Bose–Hubbard model on the plane of coupled ladders at fixed chemical potential: moment bootstrap

Each site of the infinite plane of coupled ladders (a square lattice whose horizontal bonds are, column by column, rungs and links) holds any number of bosons, n = b†b. A site has 2 leg bonds, 1 rung bond and 1 link bond.
H = −Σ_leg (b_i†b_j + h.c.) − ½ Σ_rung (b_i†b_j + h.c.) − 0.1 Σ_link (b_i†b_j + h.c.) + ¾ Σ n_i(n_i − 1) + ½ Σ n_i.
Bound e, the lowest energy per site over all particle numbers.

Bounds and proved ranges are rounded outwards (lower ends down, upper ends up). Gaps come from the rounded bounds.

For a first lower bound, dropping (b_i − b_j)†(b_i − b_j) ≥ 0 from every bond leaves ¾n(n − 1) − 2.1n on each site. For n = 0, 1, 2, … this convex function starts 0, −2.1, −2.7, −1.8, 0.6, so e ≥ −2.7.

Trial states give the upper bounds −1.731 from a mean-field product with ⟨n⟩ = 1.59 and |⟨b⟩| = 1.23; −1.763 from a product of clusters of 4 sites.

The bootstrap works with the moments of a large periodic lattice's ground state, which stays a ground state when averaged over the space group, complex conjugation and the global phase. Let 1 be a neighbour of site 0 across a leg bond, 2 be a neighbour across a rung bond and 3 be a neighbour across a link bond, and average over the choices. Then
e = ½⟨n⟩ + ¾⟨b†²b²⟩ − 2⟨b₀†b₁⟩ − ½⟨b₀†b₂⟩ − 0.1⟨b₀†b₃⟩.
Minimizing this under constraints that the ground state obeys gives a lower bound. For any operators O, the matrix ⟨O†O′⟩ is positive (positivity), and ⟨[H, O]⟩ = 0 (stationarity). As no O can lower the energy, the matrix G(O, O′) = ½⟨O†[H, O′] + O′†[H, O]⟩ is positive too (stability). For example,
G(b, b) = −½⟨n⟩ − (3/2)⟨b†²b²⟩ + 2⟨b₀†b₁⟩ + ½⟨b₀†b₂⟩ + 0.1⟨b₀†b₃⟩
G(b†, b†) = 1/2 + (7/2)⟨n⟩ + (3/2)⟨b†²b²⟩ − 2⟨b₀†b₁⟩ − ½⟨b₀†b₂⟩ − 0.1⟨b₀†b₃⟩
G(n, n) = 2⟨b₀†b₁⟩ + ½⟨b₀†b₂⟩ + 0.1⟨b₀†b₃⟩
G(b², b²) = −(5/2)⟨b†²b²⟩ − 3⟨b†³b³⟩ + 4⟨b₀†²b₀b₁⟩ + ⟨b₀†²b₀b₂⟩ + 0.2⟨b₀†²b₀b₃⟩
G(b†b², b†b²) = −2⟨b†²b²⟩ − 5⟨b†³b³⟩ − (3/2)⟨b†⁴b⁴⟩ + 4⟨b₀†²b₀b₁⟩ + ⟨b₀†²b₀b₂⟩ + 0.2⟨b₀†²b₀b₃⟩ + 2⟨b₀†³b₀²b₁⟩ + ½⟨b₀†³b₀²b₂⟩ + 0.1⟨b₀†³b₀²b₃⟩
G(b†², b†²) = 5 + 28⟨n⟩ + (41/2)⟨b†²b²⟩ + 3⟨b†³b³⟩ − 8⟨b₀†b₁⟩ − 2⟨b₀†b₂⟩ − 0.4⟨b₀†b₃⟩ − 4⟨b₀†²b₀b₁⟩ − ⟨b₀†²b₀b₂⟩ − 0.2⟨b₀†²b₀b₃⟩
G(b, b†b²) = −2⟨b†²b²⟩ − (3/2)⟨b†³b³⟩ + 2⟨b₀†²b₀b₁⟩ + ½⟨b₀†²b₀b₂⟩ + 0.1⟨b₀†²b₀b₃⟩

The first rung is positivity for the operators 1, b₀², b₀³, and b, b† and n on site 0 and its 4 neighbours. Later rungs add stationarity and stability, which grow with the moments in use, and these groups of operators with their adjoints (not counting any that the first rung has):
hops (8 operators): b_i†b_j, n_j on bonds at site 0
far (40 operators): b within three steps
two-step (28 operators): b_i†b_k for two-step paths that contain site 0
cubics (42 operators): b_i, n_i b_i, n_i b_j, b_i†b_j² on the hops' bonds
pairs (17 operators): b_i², b_i b_j there
quartics (25 operators): b_i†²b_i², b_i†²b_i b_j, n_i n_j there
integers: ⟨O†(n₀ − m)(n₀ − m − 1)O′⟩ is positive, for m = 0…3 and O of degree 2 or less
Each dual certificate is checked in interval arithmetic. Its residual is controlled by a priori bounds ⟨b†ᵏbᵏ⟩ ≤ 2.4, 4.2, 9.1, 22, … for k = 1, 2, …, which follow from G(bᵏ, bᵏ) ≥ 0.

Each row keeps the earlier constraints. Where there was a choice, the first column shows the gap that each candidate would leave, and the best was taken. Gaps to −1.763 are relative to the size of the best trial state's hopping energy, which is 3.98.
gap if added | added | moments | largest matrix | e ≥ | gap | seconds (other candidates excluded)
– | first rung | 17 | 6 | −2.708 | 24% | 0.02
– | stationarity and stability | 31 | 6 | −2.708 | 24% | 0.03
hops 4.9%, far 24%, two-step 10%, cubics 8.3%, pairs 24%, quartics 20%, integers 24% | hops | 165 | 14 | −1.960 | 4.9% | 0.09
far 4.9%, two-step 3.4%, cubics 3.6%, pairs 4.6%, quartics 3.7%, integers 4.9% | two-step | 405 | 42 | −1.900 | 3.4% | 0.4
far 3.2%, cubics 2.7%, pairs 3.1%, quartics 2.3%, integers 3.4% | quartics | 821 | 67 | −1.855 | 2.3% | 2
far 2.1%, cubics 2.2%, pairs 2.3%, integers 2.3% | far | 885 | 67 | −1.845 | 2.1% | 2
cubics 1.7%, pairs 2.0%, integers 2.1% | cubics | 2023 | 67 | −1.829 | 1.7% | 15
pairs 1.7%, integers 1.7% | pairs | 2023 | 67 | −1.829 | 1.7% | 15
– | integers | 2055 | 67 | −1.829 | 1.7% | 19
The last rung has 244 stationarity equations. Its gap is 3.1% without stability, 2.2% without far, 2.1% without two-step, 2.1% without quartics, 2.0% without cubics, 1.9% without hops and still 1.7% without any one of stationarity, integers or pairs.

Some optimal moments of the first and last rungs follow. They are uncertified, and quantities at an optimum use their unrounded values. Extremizing a moment on the last rung, with the energy held below the best trial state's, proves a range for it. A dash marks a first-rung moment that isn't in e, or a range that wasn't calculated.
moment | first rung | last rung | proved range
⟨n⟩ | 1.90 | 1.64 | 1.53 to 1.70
⟨b†²b²⟩ | 1.71 | 1.92 | 1.66 to 2.08
⟨b₀†b₁⟩ | 1.90 | 1.58 | 1.46 to 1.64
⟨b₀†b₂⟩ | 1.900 | 1.557 | –
⟨b₀†b₃⟩ | 1.900 | 1.493 | –
⟨n₀n₁⟩ | – | 2.492 | –
⟨b†³b³⟩ | – | 1.566 | –
At the last optimum, G(b, b†b²)² ≤ G(b, b) G(b†b², b†b²) reads 0.668² ≤ 0.390 × 3.28. The density is strictly between 1 and 2, which excludes a Mott insulator of integer filling. Maximizing e under the same constraints, with no trial state, gives e ≤ −0.144. In all, −1.829 ≤ e ≤ −1.763. Fitted to the last rung's moments, the operator A ≈ b₀ + 0.21n₀b₀ − 0.5 Σ_leg b_j − 0.23 Σ_rung b_j − 0.078 Σ_link b_j + 0.033n₀ Σ_leg b_j + 0.0096n₀ Σ_rung b_j − 0.0016n₀ Σ_link b_j − 0.021 Σ_leg n_j b_j − 0.0088 Σ_rung n_j b_j − 0.017 Σ_link n_j b_j has ⟨A†A⟩ = 0.00063 before rounding, against 1.6 for its first term alone, so its square is a nearly tight constraint.

With stationarity, stability, hops, two-step and quartics added, at other chemical potentials:
coefficient of Σ n | e ≥ | trial state's e | ⟨n⟩
5/4 | −0.821 | −0.755 | 0.80 to 1.23
7/8 | −1.288 | −1.209 | 1.04 to 1.50
1/8 | −2.521 | −2.423 | 1.58 to 2.04
−1/4 | −3.29 | −3.17 | 1.84 to 2.30